Three-index conditions on a few orbitals: singlet SbH at 3.4 Å, (4e, 6o)

The bond is stretched from 1.72 to 3.4 Å. H is the Coulomb Hamiltonian of 4 electrons in the 6 natural orbitals of a ¹A₂ CASSCF/def2-SVP (core potential on Sb) solution, with 10 inner orbitals (5 a₁, 1 a₂, 2 b₁, 2 b₂) kept full. This finite model is defined by its integrals in double precision, and its lower bounds say nothing about the continuum.

Orbitals (C2v labels; main atomic weights; outer means beyond the valence shells):
1 (a₁): σ; H 1s 51%, Sb 5p 49%
2 (b₁), 3 (b₂): Sb 5pπ
4 (a₁): σ*; Sb 5p 51%, H 1s 49%
5 (a₂): outer Sb dδ
6 (a₁): outer Sb dσ

The determinant Φ with occupations |220000⟩ lies at −239.5945 hartree. E is H's lowest singlet eigenvalue, in millihartree (mEh) from there, and −E will be called the correlation energy. On which orbitals must T1 and T2′ be imposed to mend the DQG lower bound?

Energy bounds are rounded outwards (lower ones down, upper ones up). The gaps and percentages that follow come from the printed numbers.

⟨H⟩ is linear in the one- and two-electron density matrices (the moments), so its minimum under conditions that every state obeys is a lower bound, here certified in interval arithmetic. The minimizing moments are called the optimum. With annihilators a, occupations n = a†a and their total N, ⟨B†B⟩ ≥ 0 for any linear combination B of monomials aa (D), a†a† (Q) or a†a (G). For aaa (T1) or a†aa (T2), the three-electron terms cancel in ⟨B†B + BB†⟩ ≥ 0. T2′ is ⟨B†B + CC†⟩ ≥ 0, where C is of type a†aa and B adds single annihilators to it. The moments are spin-invariant, and obey the sum rules ⟨X(N − 4)⟩ = ⟨XS_z⟩ = 0 for X = 1 or a†a.

Full CI (24 ¹A₂ functions) gives a state Ψ with the leading weights |211000⟩ 0.6998, |011200⟩ 0.2971, |200011⟩ 0.0022, |000211⟩ 0.0009 and occupations 1.404, 0.997, 0.997, 0.596, 0.003, 0.003. By symmetry Φ has no weight in it, so the correlation energy here includes a change of configuration. Ψ proves E ≤ −126.3632 and is numerically exact, so a lower bound's gap to that is its own slack. DQG gives E ≥ −126.4896 in 0.2 s, a gap of 0.1264 mEh, or 0.10% of the correlation energy.

Restricted to k orbitals, T1 and T2′ are matrices with one row for each operator, or k(2k² − k + 1) spin-adapted rows. The DQG optimum, with (uncertified) occupations 1.404, 0.997, 0.997, 0.595, 0.003, 0.003, violates them by over 10⁻⁵ on 3 of the 15 pairs, 10 of the 20 triples and 15 of the 15 quadruples of orbitals. An eigenvalue is the least value of a condition's mean square over B with coefficients of norm 1. Each line below adds the conditions on one of the most violated sets to DQG, or on all sets of a size at once, as separate matrices.
orbitals | rows | lowest eigenvalue | E ≥ | DQG gap closed
{1,4} | 14 | −0.00019 | −126.4887 | 0.7%
{5,6} | 14 | −0.00004 | −126.4800 | 7.6%
{1,4,6} | 48 | −0.00064 | −126.4647 | 20%
{1,4,5} | 48 | −0.00031 | −126.4878 | 1.4%
{4,5,6} | 48 | −0.00028 | −126.4682 | 17%
{2,3,4,5} | 116 | −0.0011 | −126.4870 | 2.1%
{1,2,3,5} | 116 | −0.00099 | −126.4859 | 2.9%
{1,4,5,6} | 116 | −0.00072 | −126.3857 | 82%
{1,2,4,6} | 116 | −0.00066 | −126.4645 | 20%
all pairs | 210 | – | −126.4771 | 9.9%
all triples | 960 | – | −126.4461 | 34%
all quadruples | 1740 | – | −126.3794 | 87%

Now grow the best of those quadruples, 1 [σ], 4 [σ*], 5 [outer Sb dδ] and 6 [outer Sb dσ], by adding each time the orbital that exposes the lowest eigenvalue. The DQG optimum violates T1 on the set. Take B₁ = a₄↓a₄↑a₁↑ and B₂ = a₄↑a₁↓a₁↑ (braces are anticommutators).
rounded mean of | Ψ | DQG
{B₁†, B₁} = n₁↑n₄↑n₄↓ + (1−n₁↑)(1−n₄↑)(1−n₄↓) = 1 − n₁↑ − n₄↑ − n₄↓ + n₁↑n₄↑ + n₁↑n₄↓ + n₄↑n₄↓ | 0.00002 | 0.00034
{B₂†, B₂} = n₁↑n₁↓n₄↑ + (1−n₁↑)(1−n₁↓)(1−n₄↑) | 0.00003 | 0.00020
{B₁†, B₂} = −[n₁↑n₄↑ − (1−n₁↑)(1−n₄↑)]a†₄↓a₁↓ = (1 − n₁↑ − n₄↑)a†₄↓a₁↓ | 0.00001 | −0.00035
In the last column the cross term's size exceeds the Cauchy–Schwarz limit √(0.00034×0.00020) = 0.00026. For B = B₁ + B₂, ⟨B†B + BB†⟩ = 0.00034 + 0.00020 − 2×0.00035 = −0.00016, against 0.00007 in Ψ.
The DQG optimum violates T2′ on the set. For B = a†₅↓a₆↑a₁↓, {B†, B} = n₁↓(1−n₅↓)n₆↑ + (1−n₁↓)n₅↓(1−n₆↑) = n₅↓ − n₁↓n₅↓ + n₁↓n₆↑ − n₅↓n₆↑ has the rounded mean 0.0000 in Ψ, but −0.0002 in that optimum. With 116 rows on {1,4,5,6} (0.3 s), E ≥ −126.3857: 82% of the DQG gap is closed.

Adding orbital 2 or 3 would expose an eigenvalue of −0.00002 or −0.00002, so 2 [Sb 5pπ] is next. The previous optimum violates T2′ on the enlarged set. Take B₁ = a†₂↓a₄↑a₁↑, B₂ = a†₄↓a₄↑a₂↑ and B₃ = a†₁↓a₂↑a₁↑.
rounded mean of | Ψ | optimum
{B₁†, B₁} = n₁↑(1−n₂↓)n₄↑ + (1−n₁↑)n₂↓(1−n₄↑) = n₂↓ − n₁↑n₂↓ + n₁↑n₄↑ − n₂↓n₄↑ | 0.000028 | 0.000085
{B₂†, B₂} = n₂↑n₄↑(1−n₄↓) + (1−n₂↑)(1−n₄↑)n₄↓ | 0.000019 | 0.000057
{B₃†, B₃} = n₁↑(1−n₁↓)n₂↑ + (1−n₁↑)n₁↓(1−n₂↑) | 0.000006 | 0.000048
{B₁†, B₂} = −[n₄↑ + (1−n₄↑)]a†₁↑a†₄↓a₂↓a₂↑ = −a†₁↑a†₄↓a₂↓a₂↑ | −0.000001 | 0.000058
{B₁†, B₃} = [n₁↑ + (1−n₁↑)]a†₁↓a†₄↑a₂↓a₂↑ = a†₁↓a†₄↑a₂↓a₂↑ | −0.000001 | 0.000058
{B₂†, B₃} = −[n₂↑ + (1−n₂↑)]a†₁↓a†₄↑a₄↓a₁↑ = −a†₁↓a†₄↑a₄↓a₁↑ | −0.000001 | −0.000003
For B = B₁ − B₂ − B₃, the last column gives ⟨B†B + BB†⟩ = 0.000085 + 0.000057 + 0.000048 − 2×0.000058 − 2×0.000058 − 2×0.000003 = −0.000048, against 0.000055 in Ψ. With 230 rows on {1,2,4,5,6} (0.4 s), E ≥ −126.3856: 82% of the DQG gap is closed.

Orbital 3 [Sb 5pπ] comes last. The previous optimum violates T1 on the enlarged set. Take B₁ = a₆↑a₅↓a₃↑, B₂ = a₆↓a₅↑a₃↑, B₃ = a₃↓a₃↑a₂↑ and B₄ = a₄↑a₂↑a₁↓, with {B₁†, B₄} = {B₂†, B₄} = 0.
rounded mean of | Ψ | optimum
{B₁†, B₁} = n₃↑n₅↓n₆↑ + (1−n₃↑)(1−n₅↓)(1−n₆↑) = 1 − n₃↑ − n₅↓ − n₆↑ + n₃↑n₅↓ + n₃↑n₆↑ + n₅↓n₆↑ | 0.499992 | 0.500043
{B₂†, B₂} = n₃↑n₅↑n₆↓ + (1−n₃↑)(1−n₅↑)(1−n₆↓) | 0.499992 | 0.500034
{B₃†, B₃} = n₂↑n₃↑n₃↓ + (1−n₂↑)(1−n₃↑)(1−n₃↓) | 0.003122 | 0.003058
{B₄†, B₄} = n₁↓n₂↑n₄↑ + (1−n₁↓)(1−n₂↑)(1−n₄↑) | 0.000007 | 0.000029
{B₁†, B₂} = [n₃↑ + (1−n₃↑)]a†₅↓a†₆↑a₆↓a₅↑ = a†₅↓a†₆↑a₆↓a₅↑ | −0.001537 | −0.001543
{B₁†, B₃} = −[n₃↑ + (1−n₃↑)]a†₅↓a†₆↑a₃↓a₂↑ = −a†₅↓a†₆↑a₃↓a₂↑ | −0.027687 | −0.027691
{B₂†, B₃} = −[n₃↑ + (1−n₃↑)]a†₅↑a†₆↓a₃↓a₂↑ = −a†₅↑a†₆↓a₃↓a₂↑ | 0.027687 | 0.027687
{B₃†, B₄} = −[n₂↑ + (1−n₂↑)]a†₃↑a†₃↓a₄↑a₁↓ = −a†₃↑a†₃↓a₄↑a₁↓ | 0.000001 | −0.000031
For B = B₁ − B₂ + 18B₃ + 12B₄, the last column gives ⟨B†B + BB†⟩ = 0.500043 + 0.500034 + 324×0.003058 + 144×0.000029 + 2×0.001543 − 36×0.027691 − 36×0.027687 − 432×0.000031 = −0.008869, against 0.022562 in Ψ.
The previous optimum violates T2′ on the enlarged set. Take B₁ = a†₃↓a₆↑a₂↑ and B₂ = a†₅↓a₆↑a₄↑.
rounded mean of | Ψ | optimum
{B₁†, B₁} = n₂↑(1−n₃↓)n₆↑ + (1−n₂↑)n₃↓(1−n₆↑) = n₃↓ − n₂↑n₃↓ + n₂↑n₆↑ − n₃↓n₆↑ | 0.00000 | 0.00211
{B₂†, B₂} = n₄↑(1−n₅↓)n₆↑ + (1−n₄↑)n₅↓(1−n₆↑) | 0.00000 | 0.00000
{B₁†, B₂} = [n₆↑ + (1−n₆↑)]a†₂↑a†₅↓a₄↑a₃↓ = a†₂↑a†₅↓a₄↑a₃↓ | 0.00000 | 0.00069
In the last column B₂ has a mean square of about zero, which by Cauchy–Schwarz leaves no room for such a cross term. For B = B₁ − 2B₂, ⟨B†B + BB†⟩ = 0.00211 + 4×0.00000 − 4×0.00069 = −0.00065, against 0.00000 in Ψ. With 402 rows on {1,2,3,4,5,6} (0.7 s), E ≥ −126.3666: 97% of the DQG gap is closed, and 0.0034 mEh (0.0027% of the correlation energy) is left.

Leaving one orbital out loses part of the full gain, from DQG to T1 and T2′ on all orbitals:
orbital | occupation in Ψ | E ≥ | share of the full gain lost
1 [σ] | 1.404 | −126.4531 | 70%
2 [Sb 5pπ] | 0.997 | −126.3856 | 15%
3 [Sb 5pπ] | 0.997 | −126.3856 | 15%
4 [σ*] | 0.596 | −126.4481 | 66%
5 [outer Sb dδ] | 0.003 | −126.3919 | 21%
6 [outer Sb dσ] | 0.003 | −126.4097 | 35%

So 4 of the 6 orbitals, with 29% of the rows, bring 84% of what all 6 gain.